Rabi model: lowest level of a sector

A doublet (σz = ±1, σ₊ = σ₋† = |↑⟩⟨↓|) couples to an untruncated oscillator a. In units of a's quantum,
H = a†a + σz + 0.2(a + a†)(σ₊ + σ₋).
Enclose the lowest energy E among the states that H connects to |0,↓⟩ (no quanta).

Bounds are rounded outwards (lower ones down, upper ones up). Gaps, misses and percentage errors come from the printed numbers.

aσ₊ annihilates |0,↓⟩, and a†σ₊ and a†σ₋ alternately generate |0,↓⟩, |1,↑⟩, |2,↓⟩, |3,↑⟩, |4,↓⟩, …. In this chain d(n) = ⟨n|H|n⟩ and β(n) = ⟨n−1|H|n⟩², counting sites from 0.
|2j,↓⟩: d(2j) = 2j − 1, β(2j) = 0.04(2j).
|2j+1,↑⟩: d(2j+1) = (2j+1) + 1 = 2j + 2, β(2j+1) = 0.04(2j+1).
Thus d = −1, 2, 1, 4, 3, 6, 5, 8, … and β = 0, 0.04, 0.08, 0.12, 0.16, 0.2, 0.24, 0.28, ….

For any weight q > 0, a link can lower the energy by at most qψ(n)² + (β/q)ψ(n−1)², by a completed square. So H ≥ diag R, with R(n) = d(n) − q(n) − β(n+1)/q(n+1) and q(0) = 0. The weights q(2j) = 2j and q(2j+1) = 2j+1 give
R(2j) = 2j − 1 − 2j − 0.04 = −1.04,
R(2j+1) = 2j + 2 − (2j+1) − 0.04 = 0.96.
So R = −1.04, 0.96, −1.04, 0.96, −1.04, … and E ≥ R(0) = −1.04.

Now keep sites 0 to 3 exact. For the tail, q(2j) = 0.8(2j) and q(2j+1) = 0.8(2j+1) give
R(2j) = 2j − 1 − 0.8(2j) − 0.05 = 0.4j − 1.05,
R(2j+1) = 2j + 2 − 0.8(2j+1) − 0.05 = 0.4j + 1.15.
Beyond site 3, R(n) ≥ R(4) = −0.25 ≥ x = −1.0136, so there the pivots of H − x, eliminated inwards by p(n) = d(n) − x − β(n+1)/p(n+1), are at least q(n). From q(4) = 3.2, rounding down:
p(3): 5.0136 − 0.16/3.2 → 4.9636
p(2): 2.0136 − 0.12/4.9636 → 1.9894
p(1): 3.0136 − 0.08/1.9894 → 2.9733
p(0): 0.0136 − 0.04/2.9733 → 0.0001
All are positive, so E ≥ −1.0136. The state ψ = (100, −7, 1) has Σψ² = 10050 and Σdψ² = −10000 + 98 + 1 = −9901, and the links subtract 2(700√0.04 + 7√0.08) ≥ 283.9, so ⟨H⟩ ≤ (−9901 − 283.9)/10050 ≤ −1.0134.

The coupling lowers the level by S = d(0) − E ≈ 0.0135. Each row is a separate certificate, whose pivots keep more digits than the worked ones.
last site kept | lower (pivots) | upper (chain cut there) | gap/S | time
1 | −1.01350 | −1.01327 | 0.017 | 3 ms
2 | −1.0134558 | −1.0134511 | 3.5e-4 | 3 ms
3 | −1.013453348 | −1.013453325 | 1.7e-6 | 3 ms

The bound −1.04 misses by 197% of S, of which 34% is ⟨R⟩ − R(0) and 66% the dropped squares. Uncertified, ⟨a†a⟩ ≈ 0.00469 and ⟨σz⟩ ≈ −0.991.

Second-order perturbation theory about site 0 gives −1 − 0.04/3 ≈ −1.0133333, which is too high by 0.89% of S. Fourth order adds (0.04/3²)(0.04/3 − 0.08/2) ≈ −0.0001185, and the sum, −1.0134518, is too high by 0.011% of S. Without the odd links (rotating-wave approximation) the lowest level is the unpaired |0,↓⟩, at −1, which is too high by 100% of S.

With the couplings scaled by λ, new round weights, and the miss and S taken from each row's upper bound:
λ | bound from the least R | E | its miss/S
0.25 | −1.002500 | [−1.000834, −1.000833] | 200%
0.5 | −1.01000 | [−1.00335, −1.00334] | 199%
1.5 | −1.0900 | [−1.0307, −1.0306] | 194%
2 | −1.1600 | [−1.0554, −1.0553] | 189%
3 | −1.360 | [−1.131, −1.130] | 177%